Quantum bond vibrations in the cation of calicene, C₈H₆⁺

In a Su–Schrieffer–Heeger model without Coulomb terms, 7 π electrons in all, each of spin ½, move on 8 carbon atoms, bonded along 1–2–3–4–5–6–7–8–4, 1–3. The one-electron matrix h has −t on each of the 9 bonds, and each t is the coordinate of its own untruncated oscillator, with the potential (t − 1)²/κ and the quantum ω. In units of an unstrained bond's hopping, κ = 1 and ω = 0.1. Enclose the ground energy E, counted from the free oscillators' zero-point energy.

Bounds are rounded outwards (lower ones down, upper ones up), and both terms of a bond's energy are rounded so as to lower it. The tables' gaps come from the printed numbers.

At t = 1, det(x + h) = (x + 1)(x² + x − 1)(x⁵ − 2x⁴ − 5x³ + 9x² + 4x − 5). The occupied Hückel levels are −2.359, −1.816, −0.677, −0.618, the last singly, which before rounding give −10.321. A Lewis structure that doubles 1–2, 3–4, 5–6, at t = 2, gives E ≤ −3·3 = −9.

At any geometry the electrons' energy is at least −tr|X| − μ, with X = h − μ, and tr|X| ≤ tr(A + XA⁻¹X)/2 for every matrix A > 0. That is quadratic in the t's, so H lies above a set of softened harmonic oscillators. For μ = 0 and a diagonal A, each atom adds −A/2. A bond gains −ct², with c the mean of 1/A on its two atoms, and its ground energy is −c/(1 − κc) + (ω/2)(√(1 − κc) − 1).
A = 2.5, as in McClelland's bound, gives E ≥ −8·1.25 − 9(0.6667 + 0.0113) = −16.102. Better, take A = 2.4 on the six atoms with two bonds and 2.8 on the two atoms with three bonds:
four bonds of type 2–2: c = 5/12, 1 − κc = 7/12, energy −0.7143 − 0.0119
four bonds of type 2–3: c = 65/168, 1 − κc = 103/168, energy −0.6311 − 0.0109
one bond of type 3–3: c = 5/14, 1 − κc = 9/14, energy −0.5556 − 0.01
So E ≥ −(6·2.4 + 2·2.8)/2 − 4·0.7262 − 4·0.642 − 1·0.5656 = −16.0384.

From above, relaxing the bonds to t = 1 + κp, with p the bond order, moves the levels to −3.67, −2.94, −1.28, −0.80, at an elastic cost of 3.168. From the unrounded levels, that determinant gives E ≤ −13.406, and mixing in states with one phonon and one electron–hole pair gives E ≤ −13.453 (40 ms). The tables give upper minus lower bound relative to the upper bound's gain over Hückel, here 3.132. The choice A = |X|, with μ at the Fermi level, makes the inequality exact at one geometry, but here μ lies on the half-filled level, so |X| is singular. The first two rows are worked above, and the last bound is a separate certificate with a full matrix A.
A | E ≥ | gap
a number | −16.102 | 85%
by number of bonds | −16.0384 | 83%
optimized (0.1 s) | −14.025 | 18%

The optimized A leaves frequencies of 0.09, 0.09, 0.58, 0.59, 0.61, 0.73, 0.76, 0.77, 0.80 times ω. Against the determinant it loses 0.619, 68% of that in the potential's minimum and 32% in zero-point energy, while the phonon admixture gains 0.047. Uncertified:
bonds | relaxed t | mean t in the lower bound
1–2 | 1.68 | 1.69
1–3, 2–3 | 1.61 | 1.60
3–4 | 1.37 | 1.36
4–5 | 1.68 | 1.53
4–8 | 1.29 | 1.53
5–6 | 1.63 | 1.61
6–7 | 1.41 | 1.56
7–8 | 1.85 | 1.61

one change | range of relaxed t | E ≥, optimized A | E ≤ | gap
ω = 0.03 | as above | −13.884 | −13.422 | 15%
ω = 0.3 | as above | −14.402 | −13.526 | 27%
ω = 0.5 | as above | −14.738 | −13.586 | 35%
ω = 1 | as above | −15.470 | −13.702 | 52%
κ = 0.1 | 1.04 to 1.08 | −10.746 | −10.635 | 35%
κ = 0.2 | 1.09 to 1.15 | −11.120 | −10.949 | 27%
κ = 0.3 | 1.13 to 1.23 | −11.486 | −11.262 | 24%
κ = 1.2 | 1.34 to 1.99 | −14.756 | −14.095 | 18%
κ = 1.5 | 1.39 to 2.26 | −15.856 | −15.061 | 17%